Cutting an 11-site piece of the triangular lattice into fragments: lower bounds in the attractive Hubbard model

The sites, with one orbital each, lie on a triangular grid:

 1   2
   3   4   5
 6   7   8   9
  10  11

The 20 nearest-neighbour bonds are 1–2–3–4–5, 6–7–8–9, 10–11, 1–3, 2–4, 3–6, 3–7, 4–7, 4–8, 5–8, 5–9, 6–10, 7–10, 7–11 and 8–11. The Hamiltonian is H = −t Σ hᵢⱼ + U Σ nᵢ↑nᵢ↓, where hᵢⱼ = Σσ (c†ᵢσ cⱼσ + h.c.) hops along a bond. Here t = −1 and U = −2, so energies are in units of |t|.

We bound E₀, the lowest energy of this finite lattice model with 11 electrons, using interacting pieces of at most four sites.

Bounds are rounded outwards (lower ones down, upper ones up). Gaps and percentages come from the printed numbers.

From above, the best determinant found gives −22.440 and a Lanczos vector of spin 1/2 over 213,444 determinants gives E₀ ≤ −22.963, with a hopping energy of −16.2. For a lower bound, put xᵢ = nᵢ − 1 and qᵢ = xᵢ²/2. Since Σxᵢ = 0, the on-site terms equal −2Σqᵢ, and any multiple μΣxᵢ can be subtracted. If H is cut into pieces, E₀ is at least the sum of their lowest eigenvalues, each taken over all electron numbers N and spins S (Anderson's bound).

Start with the bonds. Each term is shared equally among those of the 20 pieces that contain it. Here μ = 0. Like pieces share a row.

piece | how many | N, S | energy ≥
h₁₂ − q₁ − (2/3)q₂ | 2 | 2, 0 | −2.45961
h₁₃ − q₁ − 0.4q₃ | 2 | 2, 0 | −2.38040
h₂₃ − (2/3)q₂ − 0.4q₃ | 6 | 2, 0 | −2.28437
h₃₄ − 0.4(q₃ + q₄) | 2 | 2, 0 | −2.20998
h₃₇ − 0.4q₃ − (1/3)q₇ | 3 | 2, 0 | −2.19172
h₆₇ − (2/3)q₆ − (1/3)q₇ | 3 | 2, 0 | −2.26557
h₆,₁₀ − (2/3)(q₆ + q₁₀) | 2 | 2, 0 | −2.36093

So E₀ ≥ −2×2.45961 − 2×2.38040 − 6×2.28437 − 2×2.20998 − 3×2.19172 − 3×2.26557 − 2×2.36093 = −45.89993. The pieces' ground states disagree: ⟨q₃⟩ is 0.273 in {3, 7} but 0.293 in {1, 3} (the symmetry-averaged trial state has 0.295). Moving a little of a term to the piece where it contributes the higher energy raises the sum.

The next table tunes the shares, then adds a free-electron piece that spans the whole graph (its minimum is −Σ|one-electron levels|), and then lets overlapping pieces trade terms Sᵢ·Sⱼ, xᵢxⱼ and longer hops that cancel in the sum. Each entry has its own tuned μ.

pieces | how many | sites in each | equal | tuned | free piece | trades | gap/hopping energy | seconds
bonds | 20 | 2 | −45.90 | −45.88 | −27.00 | −27.00 | 25% | 0.8
connected triples | 42 | 3 | −34.95 | −29.39 | −25.87 | −25.82 | 18% | 5.5
triangles | 10 | 3 | −30.60 | −29.57 | −25.89 | −25.88 | 18% | 0.5
connected sets of four | 85 | 4 | −33.75 | −25.87 | −25.02 | −24.83 | 12% | 49
fused triangles (joined in pairs where they share a bond) | 10 | 4 | −28.17 | −25.87 | −25.02 | −24.87 | 12% | 2.2

For the connected sets of four, the three steps remove 73%, 8% and 2% of the equal shares' gap.

Here is a whole certificate on the fused triangles, with the shares from the column “free piece” rounded. Here μ = −0.45. Three pieces are left with no terms. Copies are images under the symmetry (1↔9, 2↔5, 3↔8, 6↔11). A piece's slack is its mean in the symmetry-averaged trial state less its bound.

piece | copies | N, S | energy ≥ | slack
0.85h₁₂ + 0.65h₁₃ + 0.5h₂₃ + 0.45h₂₄ + 0.3h₃₄ − 2(q₁ + q₂) − 1.1q₃ − 0.7q₄ + 0.3(x₁ + x₂ + x₃) − 0.05x₄ | 2 | 4, 0 | −4.582 | 0.355
0.05(h₂₄ + h₃₄ + h₄₇) − 0.05(q₃ + q₇) − 0.3q₄ | 2 | tie, 2 to 6 electrons | −0.303 | 0.080
0.4h₃₆ + 0.25h₃₇ + 0.3(h₆₇ + h₆,₁₀) + 0.15h₇,₁₀ − 0.85q₃ − 1.95q₆ − 0.5q₇ + 0.25x₆ + 0.1x₇ + 0.05x₁₀ | 2 | 4, 0 | −2.457 | 0.282
0.2(h₆₇ + h₇,₁₁) + 0.3(h₆,₁₀ + h₁₀,₁₁) + 0.15h₇,₁₀ − 0.05(q₆ + q₁₁) − 0.9q₇ − 2q₁₀ + 0.05x₇ + 0.15x₁₀ | 1 | 4, 0 | −2.170 | 0.350
0.15(h₁₂ + h₅₉) + 0.35(h₁₃ + h₈₉) + 0.5(h₂₃ + h₂₄ + h₄₅ + h₅₈ + h₆₇ + h₇,₁₁) + 0.65(h₃₄ + h₄₈) + 0.6(h₃₆ + h₈,₁₁) + 0.75(h₃₇ + h₇₈) + 0.9h₄₇ + 0.4(h₆,₁₀ + h₁₀,₁₁) + 0.55h₇,₁₀ + 0.15(x₁ + x₂ + x₃ + x₅ + x₈ + x₉) + 0.55x₄ + 0.2(x₆ + x₇ + x₁₀ + x₁₁) | 1 | free | −8.311 | 0.417

So E₀ ≥ −2×4.582 − 2×0.303 − 2×2.457 − 2.170 − 8.311 = −25.165. The slacks of all copies add up to 2.201, which is this certificate's gap up to rounding, and 32% of that lies in the piece on {1, 2, 3, 4} and its image. The best entry in the table of all the cuts gives −24.83 ≤ E₀ ≤ −22.963.